Searching for the best lower bound from a fixed number of operators: 4 electrons in 4 orbitals of thioformamide with its H4–N–C–S dihedral at 0°

Thioformamide (CH₃NS, SMILES NC=S), with its H4–N–C–S dihedral at 0°. Bond lengths in Å: N–C 1.34; C–S 1.63. We keep 4 electrons in 4 localized RHF/def2-SVP orbitals, and freeze the other 28. Filled in the mean field: 1 = σ(N–C), 2 = π(C–S). Empty: 3 = π*(N–C–S), 4 = σ*(N–C).

Let a_p and b_p remove an up and a down electron from orbital p, and E_pq = a_p†a_q + b_p†b_q. Then H = Σ h_pq E_pq + ½ Σ (pq|rs) (E_pq E_rs − δ_qr E_ps) is defined by these rounded integrals, with h_pq = h_qp and (pq|rs) = (qp|rs) = (rs|pq). Any others are set to zero. That can drop small repulsion integrals, apart from their mean field, which we add to h. With that and the rounding, this H is only a model of the active space. Energies are in millihartree.
h11 = −2411, h22 = −1376, h33 = −1368, h44 = −1143, h14 = 31, h23 = 177
(11|11) = 815, (11|22) = 294, (11|33) = 461, (11|44) = 714, (22|22) = 416, (22|33) = 365, (22|44) = 311, (33|33) = 466, (33|44) = 479, (44|44) = 690
(12|12) = 5, (13|13) = 19, (14|14) = 163, (23|23) = 89, (24|24) = 7, (34|34) = 34
(11|14) = 51, (11|23) = −107, (22|14) = −43, (22|23) = 28, (33|14) = −54, (33|23) = −76, (44|14) = 19, (44|23) = −110
(12|13) = −8, (12|24) = −5, (12|34) = 11, (13|24) = 9, (13|34) = −16, (14|23) = 25, (24|34) = −14

E₀ is the lowest energy of this finite-basis H for 4 electrons with total spin 0. ⟨H⟩ is linear in the moments γ_pq = ⟨E_pq⟩ and Γ(pq|rs) = ⟨E_pq E_rs⟩ − δ_qr γ_ps, the spin-free one- and two-electron reduced density matrices (RDMs). As H is real, we can take the state to be real, with γ_pq = γ_qp and Γ(pq|rs) = Γ(rs|pq) = Γ(qp|sr). Minimizing ⟨H⟩ over all values of the moments that meet a chosen set of necessary conditions is a semidefinite program, and gives a lower bound (the variational 2-RDM method, or bootstrap).

Our operators are the excitations E_pq, the triplet excitations M_pq = √6 b_p†a_q, the singlet pairs S_pq = b_q a_p + b_p a_q, the triplet pairs T_pq = √6 a_q a_p, the hole pairs S† and T†, and c_p = √2 a_p and c†. The square roots only clear fractions. Averaging a state over all directions of its spin leaves γ and Γ unchanged, so we always do so, for trial states too. Then γ and Γ determine the averages of our operators' products, through ⟨a_p†a_q⟩ = γ_pq/2, ⟨a_p†b_r†b_s a_q⟩ = [2Γ(pq|rs) + Γ(ps|rq)]/6 and ⟨a_p†a_r†a_s a_q⟩ = [Γ(pq|rs) − Γ(ps|rq)]/6, and the same with a and b exchanged.

The N-representability conditions that we impose are:
- Sum rules, two for the number of electrons and one for the total spin: Σ γ_pp = 4, Σ_r Γ(pq|rr) = 3γ_pq and Σ_r Γ(pr|rq) = 0.
- The square O†O has ⟨O†O⟩ ≥ 0 for every real combination O of the operators in a chosen basis, so that their moment matrix ⟨A†B⟩ is positive semidefinite. It has a block for each type of operator, and the constant 1 counts as type E. Complete blocks give the P (S, T), Q (S†, T†) and G (E, M) conditions.

For a cubic operator O, the three-body terms cancel in the anticommutator {O†, O} = O†O + OO†, which we take as its square. So ⟨{O†, O}⟩ ≥ 0 is one more condition on the same moments (Erdahl). Cubic operators in the basis get blocks of their own, with entries ⟨{A†, B}⟩. The blocks Ec and Ma hold the products E_pq c_r (spin 1/2) and M_pq a_r (spin 3/2), and if complete they give the T2 condition. Sc and Ta hold S_pq c_r (spin 1/2) and T_pq a_r (spin 3/2), and give T1. Not all are independent, as S_pq c_r + S_qr c_p + S_rp c_q = 0.

This H is small enough to diagonalize, so we do that first. To make a trial state, we take the main kets of the exact lowest state, and optimize and round their amplitudes. This trial state, which we don't normalize, gives an upper bound. In its kets, pq creates the singlet pair a_p†b_q† + a_q†b_p†, and pp creates a_p†b_p†.
ψ = 1000|11 22⟩ − 133|11 33⟩ − 65|22 44⟩ − 35|11 23⟩ + 9|12 34⟩ − 9|22 33⟩ + 9|33 44⟩ − 5|14 23⟩ + 2|23 44⟩
Its energy is U ≈ −5200.626, and its correlation energy, counted from its first ket, is 24. The orbitals hold 1.99, 1.96, 0.04 and 0.01 electrons. By the gap we mean U minus the lower bound, and by a gain or loss a rise or fall of the lower bound. We also use E₀ to judge our progress and decide when to stop.

We start with every linear and quadratic operator in the basis. The bound is then −5201.495.

We may add 11 operators, and want the smallest gap. We first choose them greedily. At each step we look for single operators or small groups that would rule out the current minimizer, and shortlist them, mainly by cheap estimates that use ψ. We try each candidate by solving again, and keep the one that raises the bound most per operator. Those that we show or work through are picked afterwards: the winner, and a sample that favours large gains and violations. Choices are made before rounding, and ties or very near ties are broken arbitrarily. Gains, losses and computed bounds follow from the rounded gaps, so a very small gain or loss shows as zero. Moments, matrix entries, weights and other diagnostics are each rounded from unrounded values, so they can disagree in the last digits, or show as zero when small. Numbers are computed in floating point unless they are called proved. Proved bounds are rounded outwards, and the windows between them come from the printed numbers, as do percentages. By the minimizer we mean the optimal moments, taken near their analytic centre if they aren't unique.

The dual solution is a certificate: it writes ⟨H⟩ as the bound plus nonnegative terms, such as weighted squares. A term's slack is its value in ψ, so the slacks add up to the gap and show where the bound, or ψ, falls short. In a tight certificate, an operator's square can therefore have a large weight only if the operator nearly annihilates ψ. A certificate's split into squares isn't unique, so squares that we quote in different places can come from different splits. If a square averages to −v at the minimizer, forcing it up to zero should raise the bound by about kv²/2, where k is its stiffness. A new operator often gains more than that, since it allows other squares too. One extra solve gives the stiffness of every square: 1/k = gᵀ(∇²Φ)⁻¹g, where g is the gradient of that average with respect to the independent moments, and Φ = −μ Σ log det is the interior-point solver's barrier, summed over the blocks and scalar inequalities, at the central path's point with μ = gap/200.

Step 1. The gap is 0.869. We try 23 candidates, and show 11.
(a) The minimizer has Γ(12|34) = −0.015 (−0.009 in ψ; coefficient 22 in ⟨H⟩, counting every term with this moment). For A = M11a4 and B = M21a3,
⟨{A†, A}⟩ = 3γ11 − 3Γ(11|11) − Γ(11|44) − 2Γ(14|41) = 0
⟨{A†, B}⟩ = −2Γ(12|34) − Γ(14|32) = 0.022, ⟨{B†, B}⟩ = 3γ22 − 2Γ(11|22) + Γ(11|33) − Γ(12|21) − Γ(13|31) − 2Γ(22|33) − Γ(23|32) = 0.12
So O = A − 0.2B has ⟨{O†, O}⟩ = −0.0040, against 0.0019 in ψ.
Adding M11a4 and M21a3 would give the enlarged matrix the lowest eigenvalue −0.0040, whose eigenvector's square has stiffness 63000, which suggests a gain of 0.50. They gain 0.416, though neither helps alone.
(b) The minimizer has Γ(12|34) = −0.015 (−0.009 in ψ; coefficient 22 in ⟨H⟩) and Γ(22|44) = 0.0137 (0.0171 in ψ). For A = S12c4 and B = S11c3,
⟨{A†, A}⟩ = 4 − 2γ11 − 2γ22 − 2γ44 + 2Γ(11|22) + Γ(11|44) + 2Γ(12|21) + Γ(22|44) = 0.0001
⟨{A†, B}⟩ = 2Γ(12|34) = −0.030, ⟨{B†, B}⟩ = 8 − 8γ11 − 4γ33 + 4Γ(11|11) + 4Γ(11|33) = 0.17
So O = A + 0.2B has ⟨{O†, O}⟩ = −0.0051, against 0.0022 in ψ.
Adding S11c3 and S12c4 would give eigenvalue −0.0051 and stiffness 32000, so we expect 0.42. They gain 0.425, though neither helps alone.
(c) The minimizer has Γ(12|34) = −0.015 (−0.009 in ψ; coefficient 22 in ⟨H⟩). For A = E21c4 and B = E34c4,
⟨{A†, A}⟩ = 2γ22 + Γ(11|44) + 2Γ(12|21) − Γ(22|44) = 0.0001
⟨{A†, B}⟩ = Γ(12|34) = −0.015, ⟨{B†, B}⟩ = γ33 − Γ(33|44) + Γ(44|44) = 0.043
So O = A + 0.3B has ⟨{O†, O}⟩ = −0.0050, against 0.0011 in ψ.
Adding E21c4 and E34c4 would give eigenvalue −0.0047 and stiffness 46000, so we expect 0.51. They gain 0.448, though neither helps alone.
Gains from other candidates: E21c1 and E34c1 → 0.413; M11a3 and M12a4 → 0.344; M12a3 and M31a2 → 0.216; M13a4 and M32a3 → 0.232; M32a3 and M41a3 → 0.383; S12c3, S13c2 and S22c4 → 0.425; S14c3, S34c1 and S44c2 → 0.464; S34c1 and S44c2 → 0.417.
We keep E21c4 and E34c4. Since E34c4 takes an electron from the nearly empty σ*(N–C), and its adjoint takes an electron from the nearly empty π*(N–C–S), both nearly annihilate ψ, and its square averages to only 0.045 there. The new certificate has E34c4 in the square of E21c4 + 0.26 E34c4, with weight 178.

Step 2. The gap is 0.421. We try 26 candidates, and show 7.
Slack in each block or other part of the certificate, leaving out any that rounds to zero: E 0.058, M 0.082, S 0.011, S† 0.070, T 0.028, T† 0.028, Ec 0.144.
Terms with most slack, taking at most one from each block: the square of E21c4 + 0.26 E34c4 with weight 178 has 0.14; the square of M33 + 0.78 M44 + 0.23 M22 − 0.13 M23 + … with weight 122 has 0.06.
The minimizer has Γ(12|34) = −0.0113 (−0.0089 in ψ; coefficient 22 in ⟨H⟩) and Γ(14|41) = 0.0005 (0.0001 in ψ; coefficient 163 in ⟨H⟩). For A = M11a4 and B = M21a3,
⟨{A†, A}⟩ = 3γ11 − 3Γ(11|11) − Γ(11|44) − 2Γ(14|41) = 0.0004
⟨{A†, B}⟩ = −2Γ(12|34) − Γ(14|32) = 0.0128, ⟨{B†, B}⟩ = 3γ22 − 2Γ(11|22) + Γ(11|33) − Γ(12|21) − Γ(13|31) − 2Γ(22|33) − Γ(23|32) = 0.12
So O = A − 0.1B has ⟨{O†, O}⟩ = −0.0010, against 0.00014 in ψ.
Adding M11a4 and M21a3 would give eigenvalue −0.00093 and stiffness 300000, so we expect 0.13. They gain 0.074, though neither helps alone.
Other candidates:
add | lowest eigenvector of the enlarged matrix | eigenvalue −v | eigenvector's square in ψ | k | kv²/2 | gain
E12c4 | E21c4 + 0.2 E34c4 − 0.1 E12c4 | −0.0010 | 0.00078 | 160000 | 0.080 | 0.108
E12c4, E24c1 | 0.7 E21c4 − 0.7 E24c1 + 0.2 E34c4 − 0.1 E12c4 | −0.0017 | 0.00079 | 120000 | 0.17 | 0.177
E14c2 | E21c4 + 0.2 E34c4 + 0.05 E14c2 | −0.00022 | 0.00076 | 2300000 | 0.056 | 0.037
E31c1 | E21c4 + 0.2 E34c4 − 0.015 E31c1 | −0.00037 | 0.00054 | 2000000 | 0.14 | 0.064
S11c3, S22c3, S24c1 | 0.8 S22c3 + 0.6 S24c1 − 0.1 S11c3 | −0.0026 | 0.00047 | 29000 | 0.10 | 0.182
S13c4 | S13c4 | −0.0010 | 0.00006 | 140000 | 0.070 | 0.045
We keep E12c4, which takes two electrons from π(C–S) and σ*(N–C) and puts one into σ(N–C). Since E12c4 takes an electron from the nearly empty σ*(N–C), and its adjoint puts an electron into the nearly full π(C–S), both nearly annihilate ψ, and its square averages to only 0.092 there. The new certificate has E12c4 in the square of E21c4 + 0.25 E34c4 − 0.06 E12c4, with weight 184.

Step 3. The gap is 0.313. We try 32 candidates, and show 11.
Terms with most slack: the square of E21c4 + 0.25 E34c4 − 0.06 E12c4 with weight 184 has 0.10; the square of E14 − 0.15 E33 − 0.14 E22 + 0.29 + … with weight 452 has 0.05.
(a) The minimizer has Γ(12|34) = −0.0110 (−0.0089 in ψ; coefficient 22 in ⟨H⟩) and Γ(14|23) = −0.051 (−0.037 in ψ; coefficient 50 in ⟨H⟩). For A = E21c4, B = E34c4, C = E12c4 and D = E31c1,
⟨{A†, A}⟩ = 2γ22 + Γ(11|44) + 2Γ(12|21) − Γ(22|44) = 0.00305
⟨{A†, B}⟩ = Γ(12|34) = −0.01098, ⟨{B†, B}⟩ = γ33 − Γ(33|44) + Γ(44|44) = 0.0443
⟨{A†, C}⟩ = 2Γ(12|12) = 0.0056, ⟨{B†, C}⟩ = Γ(12|43) = −0.001, ⟨{C†, C}⟩ = 2γ11 − Γ(11|44) + 2Γ(12|21) + Γ(22|44) = 0.091
⟨{A†, D}⟩ = −Γ(13|24) − Γ(14|23) = 0.0560, ⟨{B†, D}⟩ = Γ(14|14) = −0.129, ⟨{C†, D}⟩ = 0, ⟨{D†, D}⟩ = γ33 + Γ(11|11) − Γ(11|33) = 1.95
So O = A + 0.2B − 0.06C − 0.02D has ⟨{O†, O}⟩ = −0.00032, against 0.00043 in ψ.
Adding E31c1 would give eigenvalue −0.00035 and stiffness 2100000, so we expect 0.13. It gains 0.060.
(b) For A = E24c1,
⟨{A†, A}⟩ = 2γ22 − Γ(11|22) + Γ(11|44) + 2Γ(24|42) = −0.0009
So O = A has ⟨{O†, O}⟩ = −0.00090, against 0.00038 in ψ.
Adding E24c1 would give eigenvalue −0.0012 and stiffness 100000, so we expect 0.072. It gains 0.069.
Gains from other candidates: E31c4 → 0.025; E31c4, E42c4 and E44c2 → 0.052; M11a2 → 0.002; M11a2 and M32a3 → 0.055; M21a4 → 0.001; M32a3 → 0.000; S13c4 → 0.049; S14c3 and S34c1 → 0.055; S24c1 → 0.033.
We keep E24c1, which takes two electrons from σ(N–C) and σ*(N–C) and puts one into π(C–S).

In tables, O combines the new operators, and perhaps some already in the basis, so that its square has a negative average at the minimizer.

Steps 4 to 6, showing only what we keep:
step | gap | add | O | ⟨{O†, O}⟩ | in ψ | gain
4 | 0.244 | E31c1 | E21c4 + 0.2 E34c4 − 0.07 E12c4 − 0.02 E31c1 | −0.00031 | 0.00045 | 0.054
5 | 0.190 | E14c2 | E24c1 + 0.1 E12c4 + 0.1 E14c2 | −0.00028 | 0.00035 | 0.057
6 | 0.133 | E42c1 | E24c1 + 0.1 E12c4 + 0.1 E14c2 − 0.01 E42c1 | −0.00036 | 0.00023 | 0.028

With 7 operators added, the bound is −5200.731 and the gap is 0.105. We stop here, because the gap is already small enough. From now on we allow only 7 operators, instead of 11.

Later choices can make earlier ones redundant, so we next try swaps. We take out each of the added operators in turn, try up to 20 likely others in its place, and list the best of them. For up to seven rounds we make the best swap, unless it gains very little. After the first round, a table may show only the best swap and a random sample of the others.

Swap 1. The gap is 0.105.
Slack by part: E 0.025, M 0.009, S 0.011, S† 0.018, T 0.001, T† 0.001, Ec 0.040.
Terms with most slack: the square of E21c4 + 0.39 E24c1 + 0.16 E34c4 − 0.04 E12c4 + … with weight 237 has 0.035; the square of S22† + 0.55 S23† + 0.11 S33† − 0.05 S11† + … with weight 77 has 0.016; the square of E23 + 0.46 E22 + 0.39 E33 − 0.86 + … with weight 130 has 0.015.
take out | gap without it | put in | gap then
E12c4 | 0.202 | E34c1 | 0.175
E14c2 | 0.185 | S13c4 | 0.159
E21c4 | 0.802 | M21a4 | 0.747
E24c1 | 0.251 | S13c4 | 0.198
E31c1 | 0.170 | E34c1 | 0.147
E34c4 | 0.416 | M21a4 | 0.349
E42c1 | 0.133 | E41c2 | 0.106
These swaps would gain very little, if anything, so we stop.

A greedy search favours the blocks that it has already opened. So for each block that lacks more than 4 operators at the start, we also try filling it first, and using the others only once it stops gaining. In both stages we undo any last steps that gain little per operator. These are the operators picked, with the gap after each:
Block Ec first: we end with the same operators as the greedy search.
Block Ma first: M11a4 and M21a3 → 0.453; M12a3 → 0.145; M31a2 → 0.073; M42a3 → 0.066; M41a4 → 0.062; M32a4 → 0.058.
Block Sc first: S11c3 and S12c4 → 0.444; S22c3 → 0.276; S14c2 → 0.157; S44c3 → 0.086; S11c2 → 0.070; S33c2 → 0.057.
We also try a beam search, with a tighter shortlist. It extends each basis by only its most promising candidates, and keeps the best four such bases of each size, counting those with equal gaps as one. It picks these, with the gap after each: M11a4 and M21a3 → 0.453; M12a3 → 0.145; M31a2 → 0.073; M42a3 → 0.066; M41a4 → 0.062; M32a4 → 0.058.

We can also work downwards, by completing blocks and then repeatedly dropping the new operators that the certificate needs least, until few enough are left:
blocks completed | new operators | gap with them all | left after pruning | gap
Ec | 64 | 0.015 | E14c2, E14c3, E21c4, E24c1, E31c1, E34c1, E34c4 | 0.183
Ma | 24 | 0.025 | M12a4, M13a4, M21a4, M22a3, M32a4, M41a2, M41a4 | 0.088
Sc | 24 | 0.025 | S11c2, S14c3, S24c3, S33c2, S34c1, S44c2, S44c3 | 0.064
all | 116 | 0.015 | E11c1, E13c3, E21c2, E31c3, E32c4, E34c2, E44c1 | 0.166

The best choice that we kept is S11c2, S11c3, S12c4, S14c2, S22c3, S33c2 and S44c3, with a gap of 0.057 against the greedy 0.105. It has 0 operators in common with the greedy choice.

Completing every cubic block would leave a gap of 0.015.

The sum-of-squares certificate for the conditions that we chose, rounded to rational numbers and verified in exact arithmetic, proves E₀ ≥ −5200.683. These are some of its main squares:
weight | operator | slack
296 | M14 + 0.11 M33 + 0.1 M22 − 0.07 M41 + … | 0.007
149 | E23 + 0.41 E14 + 0.14 E32 + 0.16 + … | 0.009
90 | S22† + 0.47 S23† + 0.28 S11† + 0.12 S33† + … | 0.016
336 | S14c2 + 0.31 S12c4 − 0.05 S11c3 + … | 0.005
188 | S22c3 − 0.09 S33c2 − 0.06 S11c3 + … | 0.005
183 | S12c4 + 0.09 S11c3 + 0.08 S33c2 + … | 0.001
The sum M22 + M33 is √6 times the spin-lowering operator of π(C–S) and π*(N–C–S) together, whose spins largely cancel: its square averages to 0.0019 in ψ, against 0.0090 for M33 alone.
To see why E23 and E32 go together, note that E23|11 33⟩ = E32|11 22⟩. These kets have amplitudes −133 and 1000 in ψ, so they cancel in E23 + 0.13 E32. Its square averages to 0.0056 in ψ, against 0.040 for E23 alone.
Note that S22†|11 33⟩ = S33†|11 22⟩. These kets have amplitudes −133 and 1000 in ψ, so they cancel in S22† + 0.13 S33†. Its square averages to 0.00004 in ψ, against 0.069 for S22† alone.

With the trial state, we have proved −5200.683 ≤ E₀ ≤ −5200.626, a window of 0.057, or 0.24% of ψ's correlation energy. Our earlier diagonalization gave E₀ ≈ −5200.641, so the lower bound is off by 0.042 and the upper by 0.015.